Certifying the spin gap of the dianion of naphthalene in the Hubbard model

The neutral parent is C₁₀H₈, with the SMILES c1ccc2ccccc2c1. Its 10 carbons, numbered in that order, have one π orbital each, and the 11 bonds are 1–2–…–10, 1–10 and 4–9. The Hamiltonian is H = −t Σ hᵢⱼ + U Σ nᵢ↑nᵢ↓, where hᵢⱼ = Σσ (c†ᵢσ cⱼσ + h.c.) hops along a bond. Here t = 1 and U = 1, so energies are in units of t.

For 12 π electrons in this finite lattice model, E(S) is the lowest energy with total spin S. Which spin lies lowest, and by how much?

Bounds are rounded outwards (lower ones down, upper ones up). Gaps and percentages come from the rounded numbers.

The Hückel levels are ±2.3028, ±1.6180, ±1.3028, ±1 and ±0.6180, so 12 free electrons close a shell below a gap of 0.3820. Atom by atom, the frontier orbitals are (0.26, 0.26, −0.43, 0, 0.43, −0.26, −0.26, 0.43, 0, −0.43) at 0.6180 and (0.41, −0.41, 0, 0.41, 0, −0.41, 0.41, 0, −0.41, 0) at 1. The table has the first four of the five possible spins.

S | multiplets | free electrons | E(S) ≤ (Lanczos vector)
0 | 13,860 | −12.45 | −8.953
1 | 20,790 | −12.07 | −8.692
2 | 8,250 | −10.14 | −7.064
3 | 1,155 | −7.53 | −4.894

The trial states suggest Δ = E(1) − E(0) ≈ 0.261, but a positive lower bound on Δ needs a lower bound on E(1) above −8.953. We minimize ⟨H⟩ over moments for which ⟨A†B⟩ is a positive semidefinite matrix, and verify the dual solution in interval arithmetic. The sector enters as ⟨A†Z⟩ = 0 for Z = Σnᵢ − 12 and the total Sᶻ − S and S⁺, which annihilate a multiplet's top state. Moments are averaged over the four permutations of the atoms that preserve H. Rung 0 draws A and B from 1, cᵢσ, nᵢ, nᵢ↑nᵢ↓, cᵢ↑cᵢ↓ and the spins Sᵢ, and each later rung adds a family, all together with adjoints, spin-rotated images and i ↔ j.

rung | added | moments | seconds | E(0) ≥ | E(1) ≥ | Δ ≥ | Δ ≤
0 | – | 104 and 183 | 0.3 | −10.448 | −10.066 | −1.113 | 1.756
1 | nᵢ↓cᵢ↑ on the 10 atoms | 142 and 259 | 0.4 | −9.219 | −8.862 | 0.091 | 0.527
2 | Sᶻᵢcⱼ↑ + S⁻ᵢcⱼ↓ on the 11 bonds | 289 and 563 | 1.2 | −9.057 | −8.774 | 0.179 | 0.365
3 | Sᶻᵢcₖ↑ + S⁻ᵢcₖ↓ on the 14 pairs i, k two bonds apart | 604 and 1261 | 6.4 | −9.023 | −8.755 | 0.198 | 0.331
4 | c†c and cc on all 45 pairs (the D, Q and G conditions) | 1223 and 2927 | 81 | −8.976 | −8.713 | 0.240 | 0.284
5 | c†ⱼ↓cᵢ↑cᵢ↓ on the 11 bonds | 1501 and 3513 | 91 | −8.972 | −8.710 | 0.243 | 0.280
6 | nᵢcⱼ↑ on the 11 bonds | 1878 and 4271 | 126 | −8.968 | −8.705 | 0.248 | 0.276

Rung 1 is the first to prove Δ > 0, and the last bracket is 11% as wide as the expected gap. For the other spins, rung 0 without the condition on S⁺ gives E(S) ≥ −8.145 for all S ≥ 2. So the ground state is a singlet, and these bounds put every other spin at least 0.248 higher. The differences of each rung's two lower bounds, 0.357, 0.283, 0.268, 0.263, 0.262 and 0.263 from rung 1 on, are only estimates. At rung 3, a rotation-invariant mixture with only ⟨S²⟩ ≥ 2 has 604 moments and gives E(1) ≥ −9.023, a loss of 0.268. Keeping Sᶻ = 1 but dropping the condition on S⁺ gives −8.755, with no loss at these digits.

Some uncertified moments at rung 6, beside the symmetry-averaged trial states', are:

moment | S = 0, optimum | S = 0, trial | S = 1, optimum | S = 1, trial
⟨Sᶻ₁⟩ | 0.000 | 0.000 | 0.121 | 0.121
⟨Sᶻ₃⟩ | 0.000 | 0.000 | 0.087 | 0.087
⟨Sᶻ₄⟩ | 0.000 | 0.000 | 0.082 | 0.082
⟨h₁₂⟩ | 1.436 | 1.443 | 1.002 | 1.001
⟨h₁,₁₀⟩ | 0.999 | 0.997 | 1.209 | 1.212
⟨h₃₄⟩ | 1.096 | 1.099 | 1.097 | 1.098
⟨h₄₉⟩ | 1.023 | 1.024 | 0.699 | 0.696
electrons per orbital at 0.6180 | 1.956 | 1.968 | 1.003 | 1.003
electrons per orbital at 1.0000 | 0.028 | 0.021 | 0.997 | 1.000
electrons per orbital at 1.3028 | 0.034 | 0.028 | 0.020 | 0.015
electrons per orbital at 1.6180 | 0.020 | 0.018 | 0.018 | 0.015

For other values of U the first rungs give these lower bounds on Δ.

U | E(0) ≤ | E(1) ≤ | difference | rung 1 | rung 2 | rung 3
2 | −5.751 | −5.566 | 0.185 | −0.330 | −0.054 | −0.008
4 | −0.069 | 0.038 | 0.107 | −1.064 | −0.423 | −0.345
8 | 9.581 | 9.644 | 0.063 | −1.791 | −0.759 | −0.640
16 | 26.689 | 26.737 | 0.048 | −2.202 | −0.945 | −0.777